Gap of a frustration-free condensate with 4 modes

N bosons with annihilators a, b, c, d have the Hamiltonian H/N, where H = B₁†B₁ + B₂†B₂ + B₃†B₃ + 2B₄†B₄ + B₅†B₅ + B₆†B₆ and
B₁ = a² − ab
B₂ = ab − bd
B₃ = ab − 2cd
B₄ = 2ac − b²
B₅ = b² − 4c²
B₆ = b² − d²
Bound the least nonzero level Δ as N → ∞.

All bounds are rounded outwards (lower ones down, upper ones up). The percentage width comes from the printed bounds.

H is a sum of positive terms hᵢⱼ, one for each pair of particles. On monomials in the creation operators it acts by differentiation, and is an integer matrix. Two particles: H = [[2,−1,0,0], [−2,3,−1,−2], [0,−1,1,0], [0,−2,0,4]] on a²,ab,bd,cd; H = [[8,−8,0,0], [−4,8,−8,−2], [0,−8,32,0], [0,−2,0,2]] on ac,b²,c²,d²; and H = 0 on any other pair. So a pair term has norm at most 34.539.

Upper bounds. A condensate φ on which every B vanishes has zero energy. Move one boson to an eigenvector of the weighted sum of ∇B∇Bᵀ/|φ|². That state is an eigenstate of H/N up to an error of order 1/√N, so each nonzero eigenvalue x is at least Δ. For example, by amplitudes a:b:c:d,
2:2:1:2 has [[20,−16,8,−8], [−16,72,−72,−20], [8,−72,112,8], [−8,−20,8,24]]/13, x(169x³ − 2964x² + 10608x − 10688) = 0, so Δ ≤ 1.972.

Lower bounds. H² sums products of pair terms that coincide (≥ 0), share one particle (T) or are disjoint (R ≥ 0). If T + tR ≥ κH for n particles and some fixed t, averaging over the n-subsets of N particles gives T + tR(n − 3)/(N − 3) ≥ κH(N − 2)/(n − 2). For large N the left side is at most H², so Δ ≥ κ/(n − 2).

Lower bounds on Δ as n grows. Knabe's version uses only the n-particle gap ε and the pair term's norm, and the other columns are κ/(n − 2):
n | largest matrix | gap ε of H ≥ | Knabe (ε − 34.539)/(n − 2) | t = 0 | t = 1 | t = 100 | seconds
3 | 20 | 0.8412 | none | fails (≈ −14) | fails (≈ −14) | fails (≈ −14) | 0.02
4 | 35 | 2.824 | none | fails (≈ −4.7) | fails (≈ −3.2) | 0.0573 | 0.03
5 | 56 | 5.426 | none | fails (≈ −2.2) | fails (≈ −0.68) | 1.85 | 0.03
7 | 120 | 9.586 | none | fails (≈ −0.45) | 0.530 | 1.922 | 0.07
10 | 286 | 15.48 | none | 0.390 | 1.02 | 1.945 | 0.3

So 1.945 ≤ Δ ≤ 1.972, a width of 1.4% of the upper bound. A worst state (uncertified) at n = 10, t = 100 has mean composition 33:30:9:28%, against 31:31:8:31% (100% in all before rounding) for the best condensate above.